A sum of squares for free fermions on an open ladder of four rungs

The c are fermion operators, and n = c†c. There are N particles. Enclose the lowest eigenvalue E₀ of
  (a) H = 3n₃ + 3n₄ + 3n₅ + 3n₆ − (3c†₁c₂ + 3c†₁c₃ + 3c†₂c₄ + 2c†₃c₄ + 2c†₃c₅ + 2c†₄c₆ + 2c†₅c₆ + 3c†₅c₇ + 3c†₆c₈ + 3c†₇c₈ + h.c.); N = 4
  (b) H = −(2c†₁c₂ + 2c†₁c₃ + 2c†₂c₄ + c†₃c₄ + c†₃c₅ + c†₄c₆ + c†₅c₆ + 2c†₅c₇ + 2c†₆c₈ + 2c†₇c₈ + h.c.); N = 2

Bounds are rounded outwards (lower ones down, upper ones up). Unless stated otherwise, percentages come from the rounded numbers as printed.

(a) The aim is to write the energy as a constant plus squares A†A, whose means cannot be negative. H is unchanged by complex conjugation and the site permutations (1 2)(3 4)(5 6)(7 8) and (1 7)(2 8)(3 5)(4 6). Average the ground state over the group that these generate, and write ≃ between operators that then have equal means. Then H ≃ 12n₃ − 12c†₁c₂ − 24c†₁c₃ − 8c†₃c₄ − 8c†₃c₅. Take
  A₁ = 2c₁ + c₂ − c₃ − 4c₄ − 4c₅ + 9c₆ + 4c₇ − 6c₈
    A₁†A₁ = 4n₁ + n₂ + n₃ + 16n₄ + 16n₅ + 81n₆ + 16n₇ + 36n₈ + (2c†₁c₂ − 2c†₁c₃ − 8c†₁c₄ − 8c†₁c₅ + 18c†₁c₆ + 8c†₁c₇ − 12c†₁c₈ − c†₂c₃ − 4c†₂c₄ − 4c†₂c₅ + 9c†₂c₆ + 4c†₂c₇ − 6c†₂c₈ + 4c†₃c₄ + 4c†₃c₅ − 9c†₃c₆ − 4c†₃c₇ + 6c†₃c₈ + 16c†₄c₅ − 36c†₄c₆ − 16c†₄c₇ + 24c†₄c₈ − 36c†₅c₆ − 16c†₅c₇ + 24c†₅c₈ + 36c†₆c₇ − 54c†₆c₈ − 24c†₇c₈ + h.c.) ≃ 57n₁ + 114n₃ − 44c†₁c₂ − 152c†₁c₃ + 102c†₁c₄ + 42c†₁c₅ + 8c†₁c₆ + 4c†₁c₇ − 16c†₁c₈ − 64c†₃c₄ − 64c†₃c₅ + 14c†₃c₆
  A₂ = 2c†₃ + c†₄ + 6c†₅ + 5c†₆ + 12c†₇ + 9c†₈
    A₂†A₂ = 291 − 4n₃ − n₄ − 36n₅ − 25n₆ − 144n₇ − 81n₈ − (2c†₃c₄ + 12c†₃c₅ + 10c†₃c₆ + 24c†₃c₇ + 18c†₃c₈ + 6c†₄c₅ + 5c†₄c₆ + 12c†₄c₇ + 9c†₄c₈ + 30c†₅c₆ + 72c†₅c₇ + 54c†₅c₈ + 60c†₆c₇ + 45c†₆c₈ + 108c†₇c₈ + h.c.) ≃ 291 − 225n₁ − 66n₃ − 216c†₁c₂ − 234c†₁c₃ − 228c†₁c₄ − 66c†₁c₅ − 60c†₁c₆ − 64c†₃c₄ − 34c†₃c₅ − 32c†₃c₆
  A₃ = 4c†₂ − 2c†₃ + c†₄ − 4c†₅ − 4c†₇ + c†₈
    A₃†A₃ = 54 − 16n₂ − 4n₃ − n₄ − 16n₅ − 16n₇ − n₈ + (8c†₂c₃ − 4c†₂c₄ + 16c†₂c₅ + 16c†₂c₇ − 4c†₂c₈ + 2c†₃c₄ − 8c†₃c₅ − 8c†₃c₇ + 2c†₃c₈ + 4c†₄c₅ + 4c†₄c₇ − c†₄c₈ − 16c†₅c₇ + 4c†₅c₈ + 4c†₇c₈ + h.c.) ≃ 54 − 33n₁ − 21n₃ + 8c†₁c₂ − 40c†₁c₃ + 24c†₁c₄ − 18c†₁c₅ + 44c†₁c₆ − 8c†₁c₇ + 32c†₁c₈ + 4c†₃c₄ − 16c†₃c₅ + 8c†₃c₆
  (Σn − 4) ≃ −4 + 4n₁ + 4n₃, whose mean is 0
Let W = 2A₁†A₁ + A₂†A₂ + A₃†A₃ + 36(Σn − 4), and compare it with the energy term by term:
operator | coefficient in W | in 24H
c†₁c₂ | 2·(−44) − 216 + 8 = −296 | −288
c†₁c₃ | 2·(−152) − 234 − 40 = −578 | −576
c†₃c₄ | 2·(−64) − 64 + 4 = −188 | −192
c†₃c₅ | 2·(−64) − 34 − 16 = −178 | −192
n₃ | 2·114 − 66 − 21 + 36·4 = 285 | 288
n₁ | 2·57 − 225 − 33 + 36·4 = 0 | 0
c†₁c₄ | 2·102 − 228 + 24 = 0 | 0
c†₁c₅ | 2·42 − 66 − 18 = 0 | 0
c†₁c₆ | 2·8 − 60 + 44 = 0 | 0
c†₁c₇ | 2·4 − 8 = 0 | 0
c†₁c₈ | 2·(−16) + 32 = 0 | 0
c†₃c₆ | 2·14 − 32 + 8 = 4 | 0
1 | 291 + 54 + 36·(−4) = 201 | 0
So 24H ≃ W − 201 + 3n₃ + 8c†₁c₂ + 2c†₁c₃ − 4c†₃c₄ − 14c†₃c₅ − 4c†₃c₆. As ⟨W⟩ ≥ 0 and products of n's have means in [0, 1] and the other terms in [−½, ½], E₀ ≥ (−201 − 4 − 1 − 2 − 7 − 2)/24 = −217/24 ≥ −9.0417.

For an upper bound, fill the orthogonal orbitals (−1, 1, −1, 1, −1, 1, −1, 1), (1, 1, 0, 0, 0, 0, 1, 1), (0, 0, 1, 1, 1, 1, 0, 0) and (−2, −2, −1, −1, 1, 1, 2, 2). Then γᵢⱼ = ⟨c†ᵢcⱼ⟩ is the sum of vᵢvⱼ/|v|² over the orbitals v, so γ₁₁ = γ₂₂ = γ₇₇ = γ₈₈ = 23/40, γ₃₃ = γ₄₄ = γ₅₅ = γ₆₆ = 17/40, γ₁₂ = γ₃₅ = γ₄₆ = γ₇₈ = 13/40, γ₁₃ = γ₂₄ = γ₅₇ = γ₆₈ = 9/40, γ₃₄ = γ₅₆ = 7/40. This gives −20·(13/40) − 24·(9/40) − 8·(7/40) = −133/10 from the hopping and 12·(17/40) = 51/10 from the site terms. So ⟨H⟩ = −41/5 = −8.2.

Hence −9.0417 ≤ E₀ ≤ −8.2, a gap of 6.3% of the energy that the trial state gains by hopping (13.3). Numerically (uncertified) E₀ ≈ −8.2426, so the lower bound has 95% of the slack. Of the unrounded lower bound's slack in the ground state, in shares rounded to add up, the squares in turn hold 6%, 13%, 5%, and the leftover terms 76%.

(b) Average as before. Then H ≃ −8c†₁c₂ − 16c†₁c₃ − 4c†₃c₄ − 4c†₃c₅. Take
  A₁ = 6c₃ − 5c₄ − 8c₅ + 6c₇
    A₁†A₁ = 36n₃ + 25n₄ + 64n₅ + 36n₇ − (30c†₃c₄ + 48c†₃c₅ − 36c†₃c₇ − 40c†₄c₅ + 30c†₄c₇ + 48c†₅c₇ + h.c.) ≃ 36n₁ + 125n₃ − 96c†₁c₃ + 72c†₁c₅ − 60c†₁c₆ − 60c†₃c₄ − 96c†₃c₅ + 80c†₃c₆
  A₂ = c₃ − 3c₆ − 2c₇ + 4c₈
    A₂†A₂ = n₃ + 9n₆ + 4n₇ + 16n₈ − (3c†₃c₆ + 2c†₃c₇ − 4c†₃c₈ − 6c†₆c₇ + 12c†₆c₈ + 8c†₇c₈ + h.c.) ≃ 20n₁ + 10n₃ − 16c†₁c₂ − 24c†₁c₃ + 12c†₁c₄ − 4c†₁c₅ + 8c†₁c₆ − 6c†₃c₆
  A₃ = 10c†₁ + 7c†₂ + 8c†₃ + 7c†₄ + 2c†₅ + c†₆
    A₃†A₃ = 267 − 100n₁ − 49n₂ − 64n₃ − 49n₄ − 4n₅ − n₆ − (70c†₁c₂ + 80c†₁c₃ + 70c†₁c₄ + 20c†₁c₅ + 10c†₁c₆ + 56c†₂c₃ + 49c†₂c₄ + 14c†₂c₅ + 7c†₂c₆ + 56c†₃c₄ + 16c†₃c₅ + 8c†₃c₆ + 14c†₄c₅ + 7c†₄c₆ + 2c†₅c₆ + h.c.) ≃ 267 − 149n₁ − 118n₃ − 140c†₁c₂ − 258c†₁c₃ − 252c†₁c₄ − 54c†₁c₅ − 48c†₁c₆ − 116c†₃c₄ − 46c†₃c₅ − 44c†₃c₆
  (Σn − 2) ≃ −2 + 4n₁ + 4n₃, whose mean is 0
Let W = 2A₁†A₁ + 21A₂†A₂ + A₃†A₃ − 86(Σn − 2):
operator | in W | in 60H
c†₁c₂ | 21·(−16) − 140 = −476 | −480
c†₁c₃ | 2·(−96) + 21·(−24) − 258 = −954 | −960
c†₃c₄ | 2·(−60) − 116 = −236 | −240
c†₃c₅ | 2·(−96) − 46 = −238 | −240
n₃ | 2·125 + 21·10 − 118 − 86·4 = −2 | 0
c†₁c₅ | 2·72 + 21·(−4) − 54 = 6 | 0
c†₃c₆ | 2·80 + 21·(−6) − 44 = −10 | 0
c†₁c₆ | 2·(−60) + 21·8 − 48 = 0 | 0
n₁ | 2·36 + 21·20 − 149 − 86·4 = −1 | 0
c†₁c₄ | 21·12 − 252 = 0 | 0
1 | 267 − 86·(−2) = 439 | 0
So 60H ≃ W − 439 + n₁ + 2n₃ − 4c†₁c₂ − 6c†₁c₃ − 6c†₁c₅ − 4c†₃c₄ − 2c†₃c₅ + 10c†₃c₆. Thus E₀ ≥ (−439 − 2 − 3 − 3 − 2 − 1 − 5)/60 = −91/12 ≥ −7.5834.

For an upper bound, fill the orthogonal orbitals (−2, −2, −1, −1, 1, 1, 2, 2) and (1, 1, 1, 1, 1, 1, 1, 1). Then γ₁₁ = γ₂₂ = γ₇₇ = γ₈₈ = γ₁₂ = γ₇₈ = 13/40, γ₃₃ = γ₄₄ = γ₅₅ = γ₆₆ = γ₃₄ = γ₅₆ = 7/40, γ₁₃ = γ₂₄ = γ₅₇ = γ₆₈ = 9/40, γ₃₅ = γ₄₆ = 3/40. This gives −8·(13/40) − 16·(9/40) − 4·(7/40) − 4·(3/40) = −36/5 from the hopping. So ⟨H⟩ = −36/5 = −7.2.

Hence −7.5834 ≤ E₀ ≤ −7.2, a gap of 5.3% of the energy that the trial state gains by hopping (7.2). Numerically E₀ ≈ −7.2361, so the lower bound has 91% of the slack. The squares hold 2%, 4%, 29%, and the leftover terms 65%.